Moment hierarchy for the transverse-field Ising ferromagnet on the Cairo pentagonal lattice, J = (−1, −1), h = 1.5

Spins 1/2 with Pauli matrices X, Y, Z sit on the infinite Cairo pentagonal lattice (the dual of the tiling 3².4.3.4). Its 2D cell has six sites (A1, A2, B1 to B4), and B2(0,−1) is B2 shifted by (0,−1) cells. Each cell's ten bonds form two symmetry classes:
class 1, J₁ = −1: A1–B1, A1–B2(0,−1), A1–B3, A1–B4, A2–B1(1,0), A2–B2, A2–B3, A2–B4(1,1) (making a connected net)
class 2, J₂ = −1: B1–B2, B3–B4(1,0) (making dimers)
H = Σ J ZᵢZⱼ − h Σ Xᵢ counts each bond once, with h = 1.5. Bound the ground-state energy per site, e.

Bounds and proved ranges are rounded outwards (lower ends down, upper ends up). Gaps and percentages come from the printed numbers.

Let z₁, z₂ be the means of ⟨ZZ⟩ over each class and x(A), x(B) those of ⟨X⟩ over each letter's sites. Then e = −(4/3)z₁ − (1/3)z₂ − 0.5 x(A) − x(B). Squares give a first bound. Products are symmetrized, so that anticommuting strings cancel, and a string outside H is bounded by ±1.
Call A1 site 0 and B1, B3, B4, B2(0,−1) sites 1 to 4, with T₁ = Z₀Z₁+Z₀Z₂+Z₀Z₃+Z₀Z₄ and T₂ = X₀. For V = −1.49 + 0.28 T₁ + T₂,
  0 ≤ V² = 2.2201 − 0.8344 T₁ − 2.98 T₂ + 0.0784 T₁² + 0.56 T₁T₂ + T₂².
On average T₁ = 4z₁, T₂ = x(A), T₁² ≤ 16, T₁T₂ = 0 and T₂² = 1, so −3.3376 z₁ − 2.98 x(A) ≥ −4.4745.
Call B1 site 0 and A1, A2(−1,0), B2 sites 1 to 3, with T₁ = Z₀Z₁+Z₀Z₂, T₂ = Z₀Z₃ and T₃ = X₀. For V = −1.49 + 0.39 T₁ + 0.34 T₂ + T₃,
  0 ≤ V² = 2.2201 − 1.1622 T₁ − 1.0132 T₂ − 2.98 T₃ + 0.1521 T₁² + 0.2652 T₁T₂ + 0.78 T₁T₃ + 0.1156 T₂² + 0.68 T₂T₃ + T₃².
On average T₁ = 2z₁, T₂ = z₂, T₃ = x(B), T₁² ≤ 4, T₁T₂ ≤ 2, T₁T₃ = 0, T₂² = 1, T₂T₃ = 0 and T₃² = 1, so −2.3244 z₁ − 1.0132 z₂ − 2.98 x(B) ≥ −4.4745.
Multiplying by 0.1678 and 0.329 and adding gives e ≥ −2.22294 + R, with the remainder R = −0.00856 z₁ + 0.00001 z₂ + 0.00005 x(A) − 0.01958 x(B) (rounded away from zero). Since z₁ ≤ 1, z₂ ≥ −1, x(A) ≥ −1 and x(B) ≤ 1, R ≥ −0.0282. So e ≥ −2.2512.

Any state bounds e from above. These repeat a unit along the given cell vectors, perhaps with commuting or disjoint gates on top, so that interval arithmetic can evaluate them on the infinite lattice.
optimized unit | repeated by | e ≤
six unentangled spins | (1,0) (0,1) | −2.0086
six spins with 10 commuting gates exp(−iθSᶻSᶻ), one a bond, in local axes | (1,0) (0,1) | −2.0157
one 15-site and one 9-site cluster | (2,−2) (1,1) | −2.0140
one 12-site cluster joined by three 4-site gates | (1,0) (0,2) | −2.0161

The matrix ⟨P†Q⟩ over any list of operators is positive semidefinite in every state. A ground state averaged over symmetries keeps its energy, so entries can be equated under translations and 8 point operations, and many vanish or coincide by spin symmetries and time reversal. Optimizing over the remaining entries, or moments, is a semidefinite program, whose dual certificate is verified in interval arithmetic. Lists are centred on A1 and B1, with 1 included, and reach is the sum of an operator's sites' distances from the centre, in bonds. For example, with A1, B1, B3, B4 as sites 0 to 3, the matrix's real part includes
P \ Q | Z₀ | Z₁ | Z₂ | Z₃ | iY₀
Z₀ | 1 | z₁ | z₁ | z₁ | x(A)
Z₁ | z₁ | 1 | ⟨Z₁Z₂⟩ | ⟨Z₁Z₂⟩ | 0
Z₂ | z₁ | ⟨Z₁Z₂⟩ | 1 | ⟨Z₂Z₃⟩ | 0
Z₃ | z₁ | ⟨Z₁Z₂⟩ | ⟨Z₂Z₃⟩ | 1 | 0
iY₀ | x(A) | 0 | 0 | 0 | 1

rung | operators added (how many at each centre) | moments | e ≥ | relative gap to −2.0161 | uncertified z₁, z₂, x(A), x(B) | seconds
1 | X, Y, Z to reach 1 (15+12); H's own bond strings to reach 1 (4+3) | 26 | −2.0974 | 4.0% | 0.76, 0.74, 0.52, 0.58 | <0.1
2 | X, Y, Z to reach 2 (39+36); H's own bond strings to reach 4 (16+14) | 126 | −2.0543 | 1.9% | 0.78, 0.75, 0.47, 0.54 | <0.1
3 | other Pauli strings on bonds to reach 1 (32+24) | 250 | −2.0308 | 0.73% | 0.77, 0.75, 0.45, 0.53 | <0.1
4 | products of spins two steps apart to reach 2 (126+99) | 882 | −2.0231 | 0.35% | 0.78, 0.75, 0.44, 0.52 | 0.6
5 | three-spin products to reach 2 (162+81) | 1041 | −2.0210 | 0.24% | 0.78, 0.75, 0.43, 0.52 | 2
6 | X, Y, Z to reach 4 (123+117); other Pauli strings on bonds to reach 4 (128+112); products of spins two steps apart to reach 3 (198+153) | 6653 | −2.0182 | 0.10% | 0.78, 0.75, 0.42, 0.51 | 72
Three-spin products live on connected triples.

Starting from rung 5's −2.0210, each group of operators is either dropped or extended by one shell, and the extensions' gains were used to choose rung 6:
operators | e ≥ if dropped | next reach (how many) | moments | e ≥ if extended
X, Y, Z | −2.0212 | 3 (75+72) | 2247 | −2.0199
H's own bond strings | −2.0219 | 5 (28+26) | 1515 | −2.0210
other Pauli strings on bonds | −2.0213 | 3 (96+88) | 2483 | −2.0197
products of spins two steps apart | −2.0244 | 3 (198+153) | 2157 | −2.0202
three-spin products | −2.0231 | not run | – | –
Dropping products of spins two steps apart costs most, 0.0034 or 69% of that rung's gap. Of the extensions that were run, that of other Pauli strings on bonds gains most, 0.0013 or 27% of that rung's gap. Adding other Pauli strings on bonds gained 0.0235 at first, but only 0.0003 of that is lost by dropping them now.

Rung 6 raises the −2.2512 worked out above to −2.0182, with a separate certificate that isn't printed. So −2.0182 ≤ e ≤ −2.0161. Quantum Monte Carlo on 864 sites at temperature 1/10 gives an uncertified −2.0162 ± 0.0003. Minimizing and maximizing a mean under rung 5 and e ≤ −2.0161 bounds it too.
symmetry-averaged mean | rung 6, uncertified | best trial state | proved range
z₁ | 0.785 | 0.789 | 0.720 to 0.830
z₂ | 0.753 | 0.757 | 0.676 to 0.809
x(A) | 0.424 | 0.417 | not run
x(B) | 0.509 | 0.503 | 0.449 to 0.584
ZZ on A1–B2 (2 steps) | 0.774 | not run | 0.700 to 0.824
ZZ on A1–A2 (2 steps) | 0.814 | not run | 0.721 to 0.878
ZZ on A1–B1(1,0) (3 steps) | 0.773 | not run | 0.694 to 0.827
ZZ on A1–A1(1,0) (3 steps) | 0.813 | not run | not run
ZZ on A1–B1(−1,0) (4 steps) | 0.773 | not run | not run

At other values of h, rung 5 and a state with commuting gates, its repeating unit and angles chosen afresh for each row, give these bounds, beside the rung's uncertified means:
h | e ≥ | e ≤ | relative gap | z₁ | z₂ | x(A) | x(B) | ZZ on A1–B2
0 | −1.6667 | −1.6666 | 0.0060% | 1.00 | 1.00 | 0.00 | 0.00 | 1.00
0.5 | −1.7050 | −1.7049 | 0.0059% | 0.98 | 0.97 | 0.13 | 0.17 | 0.98
1 | −1.8212 | −1.8204 | 0.044% | 0.91 | 0.89 | 0.27 | 0.34 | 0.91
2 | −2.3145 | −2.2950 | 0.85% | 0.57 | 0.54 | 0.64 | 0.71 | 0.53
2.5 | −2.7041 | −2.6666 | 1.4% | 0.34 | 0.33 | 0.83 | 0.87 | 0.26
3.5 | −3.6267 | −3.6144 | 0.34% | 0.17 | 0.16 | 0.95 | 0.96 | 0.07